Building the Kantorovich potential of five electrons on 9 sites of a honeycomb lattice

A finite lattice model has five electrons, at most one per site. Along two unit vectors at 60°, the sites are A (3,0), B (3,1), C (4,1), D (2,2), E (4,2), F (5,2), G (2,3), H (0,4), J (1,4):

    A
     B C
    D   E F
     G
  H J

The softened Coulomb pair energy 200/√(r² + 1) is rounded to w = 141, 100, 89, 71, 63, 55, 53, 45 at squared distances r² = 1, 3, 4, 7, 9, 12, 13, 19. The mean occupations are ρ = A 0.4, B 0.8, C 0.2, D 0.8, E 0.4, F 0.8, G 0.6, H 0.4, J 0.6. A plan is a mixture of configurations (lists of occupied sites) with these means, and V is the least mean repulsion of any plan. No quantum state with these occupations has less.

The pair energies are
    B   C   D   E   F   G   H   J
A 141 100 100  71  55  71  53  55
B     141 141 100  71 100  63  71
C         100 141 100  89  53  63
D              89  63 141  89 100
E                 141 100  55  71
F                      71  45  55
G                         100 141
H                             141

Given any potential u on the sites, call a configuration's repulsion minus its sum of u its net energy. If c is the lowest of the 126 net energies, averaging gives V ≥ c + Σ u_i ρ_i. Start from the Hartree potential Σ_{j≠i} w_ij ρ_j, rounded: u = A 382, B 422, C 482, D 439, E 445, F 299, G 460, H 356, J 385. The lowest is ACEGH, with c = 833 − 382 − 482 − 445 − 460 − 356 = −1292, so V ≥ −1292 + 2004.6 = 712.6.

If every lowest configuration has at most k electrons in a set S, but ρ(S) > k, raising u on S by δ gains δ(ρ(S) − k), until a fuller configuration ties. Each step scans many sets for an S with a large gain. It lists the configurations that are lowest, then one that ties with them soonest and its present net energy.
1. S = BDFGJ has ρ = 3.6 but gets 1 from ACEGH. ACEGJ has 2 there, at 902 − 382 − 482 − 445 − 460 − 385 = −1252, so δ = 40. Now u = (382, 462, 482, 479, 445, 339, 500, 356, 425), c = −1332, V ≥ 816.6.
2. S = BDEFG has ρ = 3.4 but gets 2 from ACEGH, ACEGJ. BCFGH has 3 there, at 833 − 462 − 482 − 339 − 500 − 356 = −1306, so δ = 26. Now u = (382, 488, 482, 505, 471, 365, 526, 356, 425), c = −1384, V ≥ 853.
3. S = BDEF has ρ = 2.8 but gets at most 2 from ACEGH, ACEGJ, BCFGH, BCFGJ. BDEFJ has 4 there, at 902 − 488 − 505 − 471 − 365 − 425 = −1352, so δ = 32/2 = 16. Now u = (382, 504, 482, 521, 487, 381, 526, 356, 425), c = −1416, V ≥ 865.8.
4. S = ABDFG has ρ = 3.4 but gets 3 from BCFGH, BCFGJ, BDEFJ, BDEGH. BDFGH has 4 there, at 884 − 504 − 521 − 381 − 526 − 356 = −1404, so δ = 12. Now u = (394, 516, 482, 533, 487, 393, 538, 356, 425), c = −1452, V ≥ 870.6.
5. S = AHJ has ρ = 1.4 but gets 1 from BCFGH, BCFGJ, BDEFJ, BDEGH, BDFGH. ABEGJ has 2 there, at 921 − 394 − 516 − 487 − 538 − 425 = −1439, so δ = 13. Now u = (407, 516, 482, 533, 487, 393, 538, 369, 438), c = −1465, V ≥ 875.8.
6. S = AFHJ has ρ = 2.2 but gets at most 2 from ABEGJ, ADEGH, BCFGH, BCFGJ, BDEFJ, BDEGH, BDFGH. ACDFJ has 3 there, at 791 − 407 − 482 − 533 − 393 − 438 = −1462, so δ = 3. Now u = (410, 516, 482, 533, 487, 396, 538, 372, 441), c = −1471, V ≥ 876.4.

The lowest configurations can now be mixed into ρ, and such a plan attains the bound:
probability | configuration | repulsion | sum of u
0.4 | BDFGH | 141 + 71 + 100 + 63 + 63 + 141 + 89 + 71 + 45 + 100 = 884 | 2355
0.2 | ABEGJ | 141 + 71 + 71 + 55 + 100 + 100 + 71 + 100 + 71 + 141 = 921 | 2392
0.2 | ACDFJ | 100 + 100 + 55 + 55 + 100 + 100 + 63 + 63 + 100 + 55 = 791 | 2262
0.2 | BDEFJ | 141 + 100 + 71 + 71 + 89 + 63 + 100 + 141 + 71 + 55 = 902 | 2373
Hence V = 0.4·884 + 0.2·921 + 0.2·791 + 0.2·902 = 876.4, which is 126.04 below the mean field, Σ_{i<j} w_ij ρ_i ρ_j = 1002.44. Relative to that 126.04, the gap was 130% initially, 47% after step 1, 8.4% after step 3 and 0.48% after step 5.

A state with this density exceeds V by its mean net energy above c. The next configurations are ABFGJ (1 above), ADEGJ (1 above), BDFGJ (1 above), CDFGH (1 above), ABEGH (2 above) and ACDFG (2 above). So any state with this density, quantum or classical, whose repulsion is at most 876.5 has at least 90% of its probability on the seven lowest ones.